Bazley's bounds for two electrons on a 3-sphere, with screened Coulomb repulsion

Two electrons on the surface of a 3-sphere in ℝ⁴ have H = −½(∇₁² + ∇₂²) + V, with V = 3/(r + r³) along the chord r, for unit radius. E is the lowest level of symmetry ³Dᵉ, whose states are functions of r times x₁y₁ − x₂y₂.

Bounds are rounded outwards (lower ones down, upper ones up). Gaps come from the printed numbers.

Write the state as f(r) times the free state with orbital momenta 0 and 2. On f, H = 4 + K + V, and means ⟨…⟩ have the weight r⁴(4 − r²)^(3/2) on [0, 2]. Here Krᵏ = ¼k(k + 8) rᵏ − k(k + 3) rᵏ⁻², so Kr² = −10 + 5r² and Kr⁴ = −28r² + 12r⁴. ⟨Krᵏ⟩ = 0 and ⟨r⟩ = μ = (4096/945)/π ≈ 1.379680 give ⟨r²⟩ = 2, ⟨r³⟩ = (24/11)μ, ⟨r⁴⟩ = 14/3, ⟨r⁵⟩ = (768/143)μ, ⟨r⁶⟩ = 12, ⟨r⁷⟩ = (2048/143)μ, ⟨r⁸⟩ = 33, ⟨r⁹⟩ = (98304/2431)μ and ⟨r¹¹⟩ = (5505024/46189)μ.

K has eigenfunctions f₀ = 1, f₁ = 1 − (1/2)r² and f₂ = 1 − (6/5)r² + (3/10)r⁴, at 0, 5 and 12, and ⟨f₁²⟩ = ⟨1 − r² + (1/4)r⁴⟩ = 1 − 2 + 7/6 = 1/6 and ⟨f₂²⟩ = ⟨1 − (12/5)r² + (51/25)r⁴ − (18/25)r⁶ + (9/100)r⁸⟩ = 1 − 24/5 + 238/25 − 216/25 + 297/100 = 1/20. If P projects on the first n, Schwarz's inequality gives Bazley's V ≥ P(PV⁻¹P)⁻¹P. K plus this smaller operator is an n × n matrix with all other levels untouched, so its levels are lower bounds. V⁻¹ = (r + r³)/3 needs
⟨f₀|r + r³|f₀⟩ = ⟨r + r³⟩ = μ + (24/11)μ = (35/11)μ
⟨f₀|r + r³|f₁⟩ = ⟨r + (1/2)r³ − (1/2)r⁵⟩ = μ + (12/11)μ − (384/143)μ = −(85/143)μ
⟨f₁|r + r³|f₁⟩ = ⟨r − (3/4)r⁵ + (1/4)r⁷⟩ = μ − (576/143)μ + (512/143)μ = (79/143)μ
⟨f₀|r + r³|f₂⟩ = ⟨r − (1/5)r³ − (9/10)r⁵ + (3/10)r⁷⟩ = μ − (24/55)μ − (3456/715)μ + (3072/715)μ = (19/715)μ
⟨f₁|r + r³|f₂⟩ = ⟨r − (7/10)r³ − (4/5)r⁵ + (3/4)r⁷ − (3/20)r⁹⟩ = μ − (84/55)μ − (3072/715)μ + (1536/143)μ − (73728/12155)μ = −(1801/12155)μ
⟨f₂|r + r³|f₂⟩ = ⟨r − (7/5)r³ − (9/25)r⁵ + (33/25)r⁷ − (63/100)r⁹ + (9/100)r¹¹⟩ = (14881/88825)μ.
Normalized, V⁻¹ ≈ [[1.463, −0.6696, 0.05465], [−0.6696, 1.524, −0.7465], [0.05465, −0.7465, 1.541]], which is inverted before rounding.
n = 1 gives the level 3/((35/11)μ) ≈ 0.683 < 5, so E − 4 ≥ 0.683.
For n = 2, inverting and adding K gives [[0.8553, 0.3757], [0.3757, 5.8210]], with lowest eigenvalue 3.33815 − √(2.48285² + 0.3757²) ≈ 0.827 < 12, so E − 4 ≥ 0.827.
For n = 3, inverting and adding K gives [[0.904, 0.500, 0.210], [0.500, 6.137, 0.533], [0.210, 0.533, 12.900]], with lowest eigenvalue 0.855 < 21, so E − 4 ≥ 0.854.

Rayleigh–Ritz in the same functions gives upper bounds. Here are the bounds on E − 4, with gaps relative to V's shift of this level, about 0.865.
n | lower | upper | gap
1 | 0.683 | 0.932 | 29%
2 | 0.827 | 0.872 | 5.2%
4 | 0.8617 | 0.8657 | 0.46%
8 | 0.86505 | 0.86532 | 0.031%
16 | 0.865280 | 0.865298 | 0.0021%
32 | 0.8652960 | 0.8652973 | 0.00015%
Even functions miss the cusp f′(0)/f(0) = 3/4. Inner projections and Rayleigh–Ritz on 6 powers of r, odd ones included (20 ms), give 0.865297133 ≤ E − 4 ≤ 0.865297206. Altogether 4.865297133 ≤ E ≤ 4.865297206.